A moment bootstrap for the infinite-U Hubbard model on a chain with triangles and four sites per cell at n = 3/4

Spin-½ electrons move on an infinite one-dimensional lattice with sites A, B, C and D in each cell, and the operators c are projected so that no site is doubly occupied. Each cell's bonds, with the far end's cell offset in brackets, are of four types:
  α: A–B
  β: A–C, C–A(1)
  γ: C–D
  δ: A–A(1)
Coordination numbers are 5 for A, 1 for B and D, and 3 for C.

  H = −Σ_bonds t T_ij,

with T_ij = Σ_σ (c†_iσ c_jσ + h.c.) and n_i = n_i↑ + n_i↓. Here t = 1. There are n = 3/4 electrons per site, or 3 per cell, and e is the ground-state energy per site. Which families of operators raise the lower bound on e most?

Bounds on e are rounded outwards (lower ones down, upper ones up). Gaps and percentages come from the rounded bounds.

For any operators O_a, the matrix ⟨O_a† O_b⟩ is positive semidefinite. The expectation values (moments) of a ground state averaged over the symmetries of H obey this. So the least energy of all symmetric moments that do, and that have the given density, is a lower bound, which a sum of squares certifies. Sites are named by position, so B1 is site B of cell 1. The equations of motion
  [c↑(A1), H] = −[c↑(A0) + c↑(C0) + c↑(B1) + c↑(C1) + c↑(A2)] + 0.5 n(A1) [c↑(A0) + c↑(C0) + c↑(B1) + c↑(C1) + c↑(A2)] − (S(A1)·σ [c(A0) + c(C0) + c(B1) + c(C1) + c(A2)])↑,
  [c↑(B0), H] = −c↑(A0) + 0.5 n(B0) c↑(A0) − (S(B0)·σ c(A0))↑,
  [c↑(C0), H] = −[c↑(A0) + c↑(D0) + c↑(A1)] + 0.5 n(C0) [c↑(A0) + c↑(D0) + c↑(A1)] − (S(C0)·σ [c(A0) + c(D0) + c(A1)])↑
suggest which O to try, with S_i the spin at i and σ the Pauli matrices.

Positive density matrices on single bonds, kept throughout, give e ≥ −0.8484. At that optimum the amplitudes g = ⟨c†_i↑ c_j↑⟩ around site A have Σg² = 0.093² + 2 × 0.217² + 2 × 0.250² ≈ 0.228, above Pauli's limit ⟨n↑⟩(1 − ⟨n↑⟩) = 0.250 × 0.750 ≈ 0.188. Operators are taken from windows: those of radius 0 to 3, counted in bonds, around the sites A0 C0 hold 2, 7, 14 and 22 sites. Taking as O every c_i and c†_i in the largest window gives −0.7115. That optimum has Σg² = 0.093² + 2 × 0.185² + 2 × 0.127² ≈ 0.109. The site is empty, spin up or spin down with probabilities 0.393, 0.3035 and 0.3035, and Cauchy–Schwarz limits Σg² to 0.393 × 0.3035 ≈ 0.119. With windows of radius 0, 1, 2 and 3 this bound is −0.8484, −0.7257, −0.7133 and −0.7115.

Upper bounds come from trial states. Uncorrelated sites, filled at random, have energy 0. A Fermi sea with one fixed spin direction on each site (a net spin of 0.38 per site) gives e ≤ −0.5037. Matrix-product states of bond dimension 16, 40 and 100 give e ≤ −0.5402, −0.5421 and −0.5429, the last with Sᶻ = 1/2 per cell. A gap is the distance from a lower bound to −0.5429, relative to the energy 0.5429 gained over the uncorrelated sites.

Each round now tries every remaining family and keeps the best. One-site operators fill the window of radius 2, and the others that of radius 1, which has 8 bonds. Here a pair i, j is a bond; a triple i, j, k is any three connected sites; l is two bonds from i; ñ_i = n_i − 2/3. Adjoints and all spin components are included. The 5-site ρ is the density matrix of the sites A0 B0 C0 D0 A1. A ground state also has ⟨[H, O]⟩ = 0, which is tried for number-conserving O of low degree whose equation needs no new moments. Each entry is the rise of the rounded lower bound, in percent of the distance 0.1686 from −0.7115 to the upper bound, and 0 stands for anything under 0.05.
family | new moments at first | round 1 | round 2 | round 3 | round 4 | round 5
{n_i, S_i, c†_i c_j} | 174 | 57.4 | 5.0 | 0.1 | 0.1 | 0.1
c_i c_j | 33 | 4.0 | 4.5 | 0.1 | 0 | 0
ñ_i c_j | 157 | 60.7 | 7.1 | kept | kept | kept
S_i c_j | 199 | 72.5 | kept | kept | kept | kept
S_i S_j | 40 | 0 | 0 | 0 | 0 | 0
c_i c_j c_k | 361 | 0 | 1.4 | 0.1 | 0 | 0.1
c†_i c_l | 104 | 0 | 0 | 0 | 0 | 0.1
ñ_i c_l | 275 | 0.2 | 0.2 | 0.8 | 0.7 | 0.6
S_i c_l | 367 | 1.6 | 2.0 | 1.8 | kept | kept
5-site ρ | 544 | 40.7 | 6.3 | 1.1 | 0.8 | 0.8
⟨[H, O]⟩ = 0 | 0 | no equations | 1.4 | 1.4 | 1.1 | kept
Once S_i c_j is in, the gain from ⟨[H, O]⟩ = 0 grows from 0% to 1.4%. Once S_i c_j is in, the gain from c_i c_j c_k grows from 0% to 1.4%. Most of what ñ_i c_j offered in round 1 is also supplied by S_i c_j. Most of what {n_i, S_i, c†_i c_j} offered in round 1 is also supplied by S_i c_j.

In the ladder each row adds to those above it. The last columns are some uncertified means at one optimum. Sums and limits use their unrounded values.
added | moments | largest matrix | seconds for this solve alone | lower bound | gap | T_ij on β | T_ij on γ | T_ij on δ | S_i·S_j on α | S_i·S_j on γ | Σg² | its Cauchy–Schwarz limit
bonds only | 16 | 2 | <0.1 | −0.8484 | 56% | 0.869 | 0.282 | 1.000 | −0.129 | −0.169 | 0.228 | 0.125
c_i | 61 | 22 | <0.1 | −0.7115 | 31% | 0.740 | 0.488 | 0.507 | −0.137 | −0.127 | 0.109 | 0.119
S_i c_j | 260 | 38 | <0.1 | −0.5892 | 8.5% | 0.554 | 0.449 | 0.436 | −0.064 | −0.063 | 0.070 | 0.121
ñ_i c_j | 483 | 54 | 0.2 | −0.5773 | 6.3% | 0.532 | 0.442 | 0.427 | −0.078 | −0.076 | 0.067 | 0.121
S_i c_l | 979 | 74 | 0.9 | −0.5743 | 5.8% | 0.530 | 0.446 | 0.425 | −0.058 | −0.086 | 0.066 | 0.121
⟨[H, O]⟩ = 0 | 979 | 74 | 0.9 | −0.5725 | 5.5% | 0.549 | 0.419 | 0.434 | −0.055 | −0.086 | 0.068 | 0.122
5-site ρ | 1348 | 74 | 2 | −0.5712 | 5.2% | 0.547 | 0.418 | 0.433 | −0.041 | −0.091 | 0.068 | 0.122
all the others at once | 2053 | 94 | 6 | −0.5698 | 5.0% | 0.543 | 0.419 | 0.435 | −0.043 | −0.085 | 0.068 | 0.122

From the bound −0.5712 after round 5, leaving out c_i costs 0.0348; S_i c_j costs 0.0224; ñ_i c_j costs 0.0023; S_i c_l costs 0.0023; ⟨[H, O]⟩ = 0 costs 0.0017; 5-site ρ costs 0.0013.

The gap 0.0269 of the best bound splits among the terms of H by the difference of their uncertified means:
term | coefficient per site | mean in the bound | in the best trial state | part of the gap
T_ij on α bonds | −0.25 | 0.3384 | 0.3548 | −0.004
T_ij on β bonds | −0.5 | 0.5435 | 0.4958 | 0.024
T_ij on γ bonds | −0.25 | 0.4189 | 0.4223 | −0.001
T_ij on δ bonds | −0.25 | 0.4350 | 0.4030 | 0.008

Result: −0.5698 ≤ e ≤ −0.5429, a gap of 5.0%. The best mean-field energy found, −0.5037, is too high by 0.0392 to 0.0661.